Weighted clusters for the mixed-field Ising model on a bond-depleted honeycomb lattice, J = (−1, 1, 0.5, 1), g = 0.6, h = 0.8

Spins 1/2 with Pauli matrices X, Y, Z sit on an infinite honeycomb lattice with 1/12 of its bonds removed. Its 2D cell has eight sites (A1 to A4, B1, B2, C1, C2), and B2(0,−1) is B2 shifted by (0,−1) cells. Each cell's eleven bonds form four symmetry classes:
class 1, J₁ = −1: A1–C1, A2–C2, A3–C2, A4–C1 (making three-site paths)
class 2, J₂ = 1: A1–B1, A2–B2, A3–B2(0,−1), A4–B1(0,−1) (making three-site paths)
class 3, J₃ = 0.5: A1–A2, A3–A4 (making dimers)
class 4, J₄ = 1: B1–B2(1,0) (making dimers)
H = Σ J ZᵢZⱼ − h Σ Xᵢ − g Σ Zᵢ counts each bond once, with g = 0.6 and h = 0.8. Bound the ground-state energy per site, e.

Bounds are rounded outwards (lower ones down, upper ones up). Unless stated otherwise, gaps and percentages come from the printed numbers.

Let z₁, z₂, z₃, z₄ be the means of ⟨ZZ⟩ over each class, x(A), x(B), x(C) those of ⟨X⟩ over each letter's sites and m(A), m(B), m(C) those of ⟨Z⟩ over each letter's sites. Then e = −0.5 z₁ + 0.5 z₂ + 0.125 z₃ + 0.125 z₄ − 0.4 x(A) − 0.2 x(B) − 0.2 x(C) − 0.3 m(A) − 0.15 m(B) − 0.15 m(C). A site's X term anticommutes with its half of its bonds plus its Z term, of norm 1.85 at an A site, 2.1 at a B site and 1.6 at a C site. Their squares add, so e ≥ −(1/2)√(0.8² + 1.85²) − (1/4)√(0.8² + 2.1²) − (1/4)√(0.8² + 1.6²) ≥ −2.0169.

Any state bounds e from above. These repeat a unit along the given cell vectors, perhaps with commuting or disjoint gates on top, so that interval arithmetic can evaluate them on the infinite lattice.
optimized unit | repeated by | e ≤
eight unentangled spins | (1,0) (0,1) | −1.3896
eight spins with 11 commuting gates exp(−iθSᶻSᶻ), one a bond, in local axes | (1,0) (0,1) | −1.3957
one 16-site cluster | (1,1) (1,−1) | −1.3961
one 16-site cluster joined by one 4-site and one 3-site gate | (1,1) (1,−1) | −1.3965

For Anderson's cluster bound, spread one cell's total couplings, −4 for z₁, 4 for z₂, 1 for z₃, 1 for z₄, −3.2 for x(A), −1.6 for x(B), −1.6 for x(C), −2.4 for m(A), −1.2 for m(B) and −1.2 for m(C), over the matching terms in a cluster, to make an operator W. Averaged over its symmetry copies, ⟨W⟩ = 8e in the ground state, so e ≥ λ/8 for its lowest eigenvalue λ. The weights can be tuned, and other terms added with weights that cancel over equivalent places, since neither changes that average. These are four of 34 clusters tried with tuned weights, each the best trade-off of bound and simplicity in its size range, except III, picked as a weaker contrast:
I, A1 with its three neighbours and three further sites: A1, B1, A2, C1, A4, B2(1,0), A4(0,1)
II, C1 with its two neighbours and six further sites: C1, A1, A4, A2, A3, B1, B1(0,−1), B2(1,0), B2(1,−1)
III, a class-2 bond with its four neighbours and three further sites: A1, B1, B2(1,0), A2, A4(0,1), C1, A3(0,1), B2, A2(1,0)
IV, C1 with its two neighbours and eight further sites: C1, A1, A4, A2, A3, B1, B1(0,−1), B2(1,0), B2(1,−1), B2, B2(0,−1)

The table has certified lower bounds on e, with the number of free weights in brackets. The gap is from a row's best bound to the best trial state's energy, relative to that energy's magnitude, 1.3965.
cluster | sites | bonds by class | equal weights | tuned weights | added pair terms | added three-site terms | gap | seconds
I | 7 | 2+2+1+1 | −1.7150 | −1.4057 (10) | −1.3997 (29) | −1.3995 (55) | 0.21% | 1
II | 9 | 2+2+2+2 | −1.7083 | −1.4046 (4) | −1.3999 (16) | not run | 0.24% | 0.3
III | 9 | 1+5+2+1 | −1.5808 | −1.4107 (17) | −1.4035 (84) | not run | 0.50% | 3
IV | 11 | 2+4+2+2 | −1.6226 | −1.4039 (7) | −1.3992 (44) | not run | 0.19% | 3
On IV, tuned weights close 97% of the gap from −1.6226 and added pair terms 2.1%. The 7 sites of I beat the 9 of III by 0.004.

Number the sites of II from 1 to 9. Each row's terms share its weight evenly.
for | terms | equal weight | mean in a ground state of that W | tuned weight
z₁ | 1–2, 1–3 | −4 | 0.938 | −4
z₂ | 2–6, 3–7 | 4 | −0.965 | 4
z₃ | 2–4, 3–5 | 1 | 0.129 | 1
z₄ | 6–8, 7–9 | 1 | −0.876 | 1
x(A) | 2, 3 | −1.6 | 0.185 | −3.08
x(A) | 4, 5 | −1.6 | 0.991 | −0.12
x(B) | 6, 7 | −0.8 | 0.193 | −1.34
x(B) | 8, 9 | −0.8 | 0.453 | −0.26
x(C) | 1 | −1.6 | 0.300 | −1.6
m(A) | 2, 3 | −1.2 | 0.982 | −1.61
m(A) | 4, 5 | −1.2 | 0.135 | −0.79
m(B) | 6, 7 | −0.6 | −0.981 | −1.53
m(B) | 8, 9 | −0.6 | 0.891 | 0.33
m(C) | 1 | −1.2 | 0.953 | −1.2
Equal weights let x(A) be 0.185 on site 2 but 0.991 on the equivalent site 4. Tuning gives these two terms the weights −1.5 and −0.060, and both means become 0.416 in a mixture of the tuned W's lowest states. With these rounded weights, interval Cholesky factorization proves W ≥ −11.2374, so e ≥ −1.4047. The table's −1.4046 comes from a separate certificate, with the weights tuned to seven decimals.

That optimum still tells apart operators that the lattice makes equivalent. Added terms equalize the sets (a), (b) and (c) in turn, each the best of up to four tried, using three of the twelve further free weights.
set | added terms | mean just before its turn | weight
(a) | X₂Z₅, X₃Z₄ | 0.131 | −0.221
(a) | Z₃X₄, Z₂X₅ | 0.315 | 0.221
(b) | X₆Z₉, X₇Z₈ | 0.040 | 0.107
(b) | Z₇X₈, Z₆X₉ | −0.082 | −0.107
(c) | Z₆Z₇ | 0.842 | −0.199
(c) | Z₈Z₉ | 0.869 | 0.199
The 14 earlier weights are now −4, 4, 1, 1, −2.941, −0.259, −1.446, −0.154, −1.6, −1.607, −0.793, −1.431, 0.231, −1.2. With this rounding, W ≥ −11.2026, so e ≥ −1.4004, a gain of 0.0043. With unrounded weights, the three steps bring 71%, 19% and 9% of the gain (99% in all, owing to rounding). The table's −1.3999 comes from a separate certificate, with all 16 free weights tuned to seven decimals.

The best lower bound is the table's entry for IV with added pair terms, whose certificate isn't printed. So −1.3992 ≤ e ≤ −1.3965, which is 0.0069 to 0.0096 below the unentangled state's −1.3896. Diagonalizing 16 sites with periods (1,1) (1,−1) gives an uncertified −1.3967.
uncertified mean | optimum of cluster IV | best trial state | difference × coefficient in e
z₁ | 0.8002 | 0.8133 | −0.0066
z₂ | −0.8464 | −0.8634 | −0.0085
z₃ | −0.7550 | −0.8089 | −0.0067
z₄ | −0.8760 | −0.9083 | −0.0040
x(A) | 0.4026 | 0.3841 | 0.0074
x(B) | 0.3372 | 0.2976 | 0.0079
x(C) | 0.4758 | 0.4668 | 0.0018
m(A) | 0.0884 | 0.0613 | 0.0081
m(B) | −0.0018 | 0.0112 | −0.0020
m(C) | 0.1471 | 0.1128 | 0.0051
The last column adds up to 0.0025, which differs from cluster IV's gap of 0.0027 owing to rounding.

Retuning cluster IV, without added terms, at other values of h gives these bounds, beside some of its uncertified means:
h | e ≥ | x(A) | x(B) | x(C)
0.2 | −1.2590 | 0.09 | 0.08 | 0.11
0.4 | −1.2865 | 0.18 | 0.15 | 0.23
0.6 | −1.3338 | 0.29 | 0.24 | 0.35
1 | −1.5011 | 0.56 | 0.55 | 0.58
1.2 | −1.6256 | 0.67 | 0.71 | 0.65
1.6 | −1.9251 | 0.80 | 0.85 | 0.76
Used as a trial state at another h, the original ground state has energy e + (−0.5 x(A) − 0.25 x(B) − 0.25 x(C))(h − 0.8), which can't be below that row's bound. Since e ≤ −1.3965, h = 1 gives 0.5 x(A) + 0.25 x(B) + 0.25 x(C) ≤ (−1.5011 + 1.3965)/(−0.2) ≤ 0.523 and h = 0.6 gives 0.5 x(A) + 0.25 x(B) + 0.25 x(C) ≥ (−1.3338 + 1.3965)/0.2 ≥ 0.313.